6 repelling beads joined by 10 springs

Classical beads a to f move in three dimensions. Each of the springs ab, ae, af, bc, bd, be, bf, cd, de, ef has the energy r²/2, and each of the 15 pairs of beads adds 1/r², r being their distance. Springs can cross. Enclose the lowest energy E₀.

Bounds are rounded outwards (lower ones down, upper ones up), the best c down, and energies in other dimensions up. Gaps come from the printed bounds.

For any w > 0, 1/r² ≥ m(w) − wr²/2 with m = √(2w), and equality at w = 2/r⁴. Giving each pair a weight w leaves Σ m(w) plus a quadratic form in the positions, with the matrix Ω = L − L(w), where L is the springs' graph Laplacian and L(w) that of the weights. So Ω ⪰ 0 proves E₀ ≥ Σ m(w).

Equal weights. The degrees are 3, 5, 2, 3, 4, 3, and det(λ − L) = λ(λ − 4)(λ − 6)(λ³ − 10λ² + 30λ − 26). Its lowest nonzero root, 1.5188, must cover the eigenvalue 6w of L(w), so w = 0.2531 (rounded down) and E₀ ≥ 10.67.

Paths. There are 10, 5 pairs at graph distances D = 1, 2. Try w = c/D⁴. By Cauchy–Schwarz a pair's r² is at most D times the sum of r² along a shortest path, so it loads each spring there by c/D³, shared equally among such paths. The loads, divided by c, are
bc: 1 + (5/2)/8 = 1.3125
ab bf de: 1 + (3/2)/8 = 1.1875
bd: 1 + 1/8 = 1.125
ae be cd ef: 1 + (1/2)/8 = 1.0625
af: 1
Loads up to 1 keep Ω ⪰ 0, so c ≈ 0.7619. The unrounded c gives m ≈ 1.2344, 0.3086 and E₀ ≥ 13.88. Testing Ω directly allows c = 0.8443, for 14.61.

Free weights. E is convex in the Gram matrix of the beads, so its minimum in 5 dimensions is easy to find, and its unrounded distances give the best w, here rounded down.
pairs | D | r | w | m
ab bf | 1 | 1.266 | 0.779 | 1.2482
ae ef | 1 | 1.223 | 0.893 | 1.3364
af | 1 | 1.164 | 1.08 | 1.4697
bc | 1 | 1.295 | 0.711 | 1.1925
bd | 1 | 1.218 | 0.909 | 1.3483
be | 1 | 1.161 | 1.1 | 1.4832
cd | 1 | 1.217 | 0.912 | 1.3506
de | 1 | 1.286 | 0.731 | 1.2091
ac cf | 2 | 2.488 | 0.0522 | 0.3231
ad df | 2 | 2.125 | 0.098 | 0.4427
ce | 2 | 2.161 | 0.0916 | 0.4280
Ω has the diagonal 0.098, 0.722, 0.181, 0.252, 0.291, 0.098, and exact elimination finds only the positive pivots 0.1, 0.223, 0.02, 0.003, 0.003. So E₀ ≥ 15.182. Weights of 14 digits (<0.01 s) give 15.192452, and with the best of 150 descents in 3D,
15.192452 ≤ E₀ ≤ 15.192453.

Relative to the upper bound, the gap is 30% with equal weights, 8.6% with paths, 3.8% with the best c and under 0.0001% with free weights. The relaxed optimum spans 3 dimensions (numerically), with Σx² = 4.91, 1.29, 0.678 along its principal axes. The best energies found in 1D (19.5080) and in 2D (15.5716) obey the same bound.